Temple and Lehmann bounds for a Woods–Saxon well in the s wave

In the continuum in three dimensions, H = −21∇² + V(r), in MeV and fm, with V(r) = −50/(1 + e^((r − 4)/0.8)). Bound the lowest level E with ℓ = 0, using N-term polynomials in r times r e^(−0.7r) or in r² times r e^(−0.125r²) as reduced radial functions. Errors are relative to the binding energy.

Bounds are rounded outwards (lower ones down, upper ones up), and Temple's parameter ρ is rounded down. Errors and the gap come from the printed numbers.

Temple's bound, E ≥ ⟨H⟩ − σ²/(ρ − ⟨H⟩) with σ² = ⟨H²⟩ − ⟨H⟩², follows from (H − E)(H − ρ) ≥ 0. It needs a ρ above ⟨H⟩ and no higher than the rest of this sector's spectrum. Interval arithmetic shows V ≥ −0.03 − 62.75211264 sech²(0.24r). That Pöschl–Teller potential, a constant plus 21[α²s(s − 1)/sinh²(αr) − α²b(b + 1) sech²(αr)] with α = 0.24, s = 1 and b = 6.72, adds 21[−α²(b − s − 2n)²] to that constant for n nodes. It therefore has its second level at −0.03 + 21[−(0.24·3.72)²] ≈ −16.77, so take ρ = −17. For reference, node counting gives −34.7362918 < E < −34.7362917. The tables give the N-term Ritz upper bound, that state's variance and Temple bound, and Lehmann's lower bound. Brackets give errors from the middle of the node count's interval.

For u = r e^(−0.7r), Hu/u = 29.4/r − 10.29 − 50/(1 + e^(1.25r − 5)). ⟨1/r⟩ = 0.7 and ⟨1/(1 + e^(1.25r − 5))⟩ ≈ 0.845127, so ⟨H⟩ ≈ −31.96635. The square is 864.36/r² − 605.052/r + 105.8841 − 2940/(r(1 + e^(1.25r − 5))) + 1029/(1 + e^(1.25r − 5)) + 2500/(1 + e^(1.25r − 5))², so ⟨H²⟩ ≈ 847.1 − 423.5 + 105.9 − 1904.0 + 869.6 + 1888.7 ≈ 1383.8 and σ² ≈ 362.0. Temple subtracts 362.0/14.97 ≈ 24.18.
With u normalized and ru added, the matrices of 1, H and H² are S ≈ [[1, 2.14286], [2.14286, 6.12245]], H ≈ [[−31.9664, −71.4116], [−71.4116, −164.64]] and G ≈ [[1383.81, 2153.7], [2153.7, 5831.88]]. From the unrounded entries, Ritz's equation is λ² + 35.4777λ + 106.703 ≈ 0. Lehmann's bound, the best Temple bound in the span, is the root below ρ of det(G − ρH − λ(H − ρS)), here λ² − 96.1897λ − 5247.14 ≈ 0.
N | Ritz | its σ² | its Temple bound | Lehmann
1 | −31.9 (8.2%) | 362 | −56.2 (62%) | −56.2 (62%)
2 | −32.1 (7.6%) | 246 | −48.4 (39%) | −38.9 (12%)
3 | −34.22 (1.5%) | 29.3 | −36.0 (3.6%) | −35.73 (2.9%)
4 | −34.50 (0.68%) | 78.1 | −39.0 (12%) | −35.72 (2.8%)
6 | −34.668 (0.20%) | 4.74 | −34.94 (0.59%) | −34.91 (0.50%)
8 | −34.715 (0.061%) | 13.3 | −35.47 (2.1%) | −34.86 (0.36%)
At N = 8 (2.4 s), the Ritz state's innermost 1% of probability carries 82% of σ², and its outermost 1% carries 2%.

For u = r e^(−0.125r²), Hu/u = 15.75 − 1.3125r² − 50/(1 + e^(1.25r − 5)). ⟨r²⟩ = 6 and ⟨1/(1 + e^(1.25r − 5))⟩ ≈ 0.85074724, so ⟨H⟩ ≈ −34.662362. The square is 248.0625 − 41.34375r² + 1.72265625r⁴ − 1575/(1 + e^(1.25r − 5)) + 131.25r²/(1 + e^(1.25r − 5)) + 2500/(1 + e^(1.25r − 5))², so ⟨H²⟩ ≈ 248.0625 − 248.0625 + 103.3594 − 1339.9269 + 572.4807 + 1868.2406 ≈ 1204.1538 and σ² ≈ 2.674. Temple subtracts 2.674/17.66 ≈ 0.1514.
Adding r²u gives S ≈ [[1, 6], [6, 60]], H ≈ [[−34.6624, −202.338], [−202.338, −1443.71]] and G ≈ [[1204.15, 6979.29], [6979.29, 43528.6]]. From the unrounded entries, Ritz's equation is λ² + 45.64175λ + 379.2478 ≈ 0. Lehmann's is λ² + 44.28766λ + 330.6550 ≈ 0.
N | Ritz | its σ² | its Temple bound | Lehmann
1 | −34.662 (0.21%) | 2.67 | −34.814 (0.22%) | −34.814 (0.22%)
2 | −34.718 (0.053%) | 1.14 | −34.783 (0.13%) | −34.781 (0.13%)
3 | −34.7218 (0.042%) | 0.962 | −34.777 (0.12%) | −34.776 (0.11%)
4 | −34.7345 (0.0052%) | 0.152 | −34.7431 (0.020%) | −34.7427 (0.018%)
6 | −34.736176 (0.00033%) | 0.0171 | −34.73715 (0.0025%) | −34.73713 (0.0024%)
8 | −34.736263 (0.000083%) | 0.00446 | −34.73652 (0.00066%) | −34.73650 (0.00060%)
At N = 8 (2.2 s), the Ritz state's innermost 1% of probability carries 6% of σ², and its outermost 1% carries 49%. The node count's ρ = −11.2 would take Lehmann's bound to −34.73644 (0.00043%).

With ρ = −17, the tables give at best −34.73650 ≤ E ≤ −34.736263, a gap of 0.00068%.